Testing a bound from the variance for a hindered plane rotor

(a) A plane rotor has H = −d²/dθ² + V with V = −(1/10) cos θ − (1/20) cos 2θ, on 2π-periodic functions and in units of its rotational constant. E₀ is its lowest energy among states odd in θ. Writing ψ = f(θ) sin θ turns H into −∇² + V on f, where ∇²f = f″ + 2f′ cot θ, with weight sin²θ, and V gains the constant 1. With c = cos θ ∈ [−1, 1] and the constant 1 included, V = −c²/10 − c/10 + 21/20. The state f = 1 + c has mean energy η and variance σ². Let C = η − σ²/3, which is Temple's formula with the free problem's first spacing. Prove or refute the claim E₀ ≥ C.
(b) As in (a), with V = −(1/5) cos θ − (1/20) cos 2θ (which becomes −c²/10 − c/5 + 21/20).

Bounds are rounded outwards (lower ones down, upper ones up), energy variances are rounded up, and in the proof C is rounded towards E₀. Gaps and percentages come from the rounded numbers as printed.

(a) For f = 1 + c, (H − 2)f = −c³/10 − c²/5 + 39c/20 − 19/20. Averaging over the normalized measure, ⟨cⁿ⁺²⟩/⟨cⁿ⟩ = (n + 1)/(n + 4) and odd moments vanish, so ⟨c²⟩ = 1/4, ⟨c⁴⟩ = 1/8 and ⟨c⁶⟩ = 5/64. Then
  ‖f‖² = ⟨c² + 2c + 1⟩ = 1/4 + 1 = 5/4
  (f, (H − 2)f) = ⟨−c⁴/10 − 3c³/10 + 7c²/4 + c − 19/20⟩ = −1/80 + 7/16 − 19/20 = −21/40
  ‖(H − 2)f‖² = ⟨c⁶/100 + c⁵/25 − 7c⁴/20 − 59c³/100 + 1673c²/400 − 741c/200 + 361/400⟩ = 1/1280 − 7/160 + 1673/1600 + 361/400 = 12193/6400
so η = 2 + (−21/40)/(5/4) = 79/50 and σ² = (12193/6400)/(5/4) − (21/50)² < 1.35. Exactly, σ² = 53909/40000, so C = 79/50 − (53909/40000)/3 > 1.1307. Temple's inequality would need a proof that the rest of the spectrum in this sector lies above 79/50 + 3 = 229/50.

Take f = 1 + c/10, so that f′ = −(1/10) sin θ. Averaging over the normalized measure, ⟨cⁿ⁺²⟩/⟨cⁿ⟩ = (n + 1)/(n + 4) and odd moments vanish, so ⟨c²⟩ = 1/4 and ⟨c⁴⟩ = 1/8. Then
  norm = ⟨c²/100 + c/5 + 1⟩ = 1/400 + 1 = 401/400
  kinetic = ⟨−c²/100 + 1/100⟩ = −1/400 + 1/100 = 3/400
  potential = ⟨−c⁴/1000 − 21c³/1000 − 219c²/2000 + 11c/100 + 21/20⟩ = −1/8000 − 219/8000 + 21/20 = 409/400
and E₀ ≤ (3/400 + 409/400)/(401/400) = 412/401 < 1.0275. That is less than C, so the claim is false.

A valid lower bound. For real W(θ), integrating ‖f′ + Wf‖² by parts gives H = A†A + U, with A = d/dθ + W and U = V + div W − W², where div W = W′ + 2W cot θ. As A†A ≥ 0, E₀ ≥ inf U, and a number lies under U if the difference can be written with no negative term. With W = (bc + a) sin θ, U = b²c⁴ + 2abc³ + (a² − b² + 4b − 1/10)c² + (−2ab + 3a − 1/10)c − a² − b + 21/20, and inf U is largest near a = 0.0337 and b = 0.0250. For W = (c/40 + 1/30) sin θ,
  div W = c²/10 + c/10 − 1/40 and W² = −c⁴/1600 − c³/600 − 7c²/14400 + c/600 + 1/900
  U = c⁴/1600 + c³/600 + 7c²/14400 − c/600 + 1843/1800
  U − 1023/1000 = (1/1600)(c² + 4c/3 − 4/5)² + (3/8000)(c − 4/9)² + 7/16875 ≥ 0
so E₀ ≥ 1023/1000 = 1.023.

So 1.0230 ≤ E₀ ≤ 1.0275, a gap of 0.38% of the height above the bottom of the well (1.17). Numerically (uncertified) E₀ ≈ 1.02408. On the same scale the lower bound misses it by 0.092%, and the upper by 0.29%. C ≈ 1.13076 lies above the numerical E₀ by 9.1% of that scale. The next level in this sector is near 4.00, against η ≈ 1.58.

(b) For f = 1 + c, (H − 2)f = −c³/10 − 3c²/10 + 37c/20 − 19/20. Averaging over the normalized measure, ⟨cⁿ⁺²⟩/⟨cⁿ⟩ = (n + 1)/(n + 4) and odd moments vanish, so ⟨c²⟩ = 1/4, ⟨c⁴⟩ = 1/8 and ⟨c⁶⟩ = 5/64. Then
  ‖f‖² = ⟨c² + 2c + 1⟩ = 1/4 + 1 = 5/4
  (f, (H − 2)f) = ⟨−c⁴/10 − 2c³/5 + 31c²/20 + 9c/10 − 19/20⟩ = −1/80 + 31/80 − 19/20 = −23/40
  ‖(H − 2)f‖² = ⟨c⁶/100 + 3c⁵/50 − 7c⁴/25 − 23c³/25 + 1597c²/400 − 703c/200 + 361/400⟩ = 1/1280 − 7/200 + 1597/1600 + 361/400 = 2389/1280
so η = 2 + (−23/40)/(5/4) = 77/50 and σ² = (2389/1280)/(5/4) − (23/50)² < 1.29. Exactly, σ² = 51261/40000, so C = 77/50 − (51261/40000)/3 = 44513/40000 > 1.1128. Temple's inequality would need a proof that the rest of the spectrum in this sector lies above 77/50 + 3 = 227/50.

Take f = 1 + c/6, so that f′ = −(1/6) sin θ. Averaging over the normalized measure, ⟨cⁿ⁺²⟩/⟨cⁿ⟩ = (n + 1)/(n + 4) and odd moments vanish, so ⟨c²⟩ = 1/4 and ⟨c⁴⟩ = 1/8. Then
  norm = ⟨c²/36 + c/3 + 1⟩ = 1/144 + 1 = 145/144
  kinetic = ⟨−c²/36 + 1/36⟩ = −1/144 + 1/36 = 1/48
  potential = ⟨−c⁴/360 − 7c³/180 − 11c²/80 + 3c/20 + 21/20⟩ = −1/2880 − 11/320 + 21/20 = 731/720
and E₀ ≤ (1/48 + 731/720)/(145/144) = 746/725 < 1.0290. That is less than C, so the claim is false.

A valid lower bound. With W = (bc + a) sin θ, U = b²c⁴ + 2abc³ + (a² − b² + 4b − 1/10)c² + (−2ab + 3a − 1/5)c − a² − b + 21/20, and inf U is largest near a = 0.0673 and b = 0.0243. For W = (c/40 + 1/15) sin θ,
  div W = c²/10 + c/5 − 1/40 and W² = −c⁴/1600 − c³/300 − 11c²/2880 + c/300 + 1/225
  U = c⁴/1600 + c³/300 + 11c²/2880 − c/300 + 1837/1800
  U − 367/360 = (c − 1/3)²[(1/1600)(c + 3)² + 1/1600] + (1/2400)(c + 1) ≥ 0
so E₀ ≥ 367/360 > 1.0194.

So 1.0194 ≤ E₀ ≤ 1.0290, a gap of 0.76% of the height above the bottom of the well (1.27). Numerically (uncertified) E₀ ≈ 1.02154. On the same scale the lower bound misses it by 0.17%, and the upper by 0.59%. C ≈ 1.11283 lies above the numerical E₀ by 7.2% of that scale. The next level in this sector is near 4.00, against η ≈ 1.54.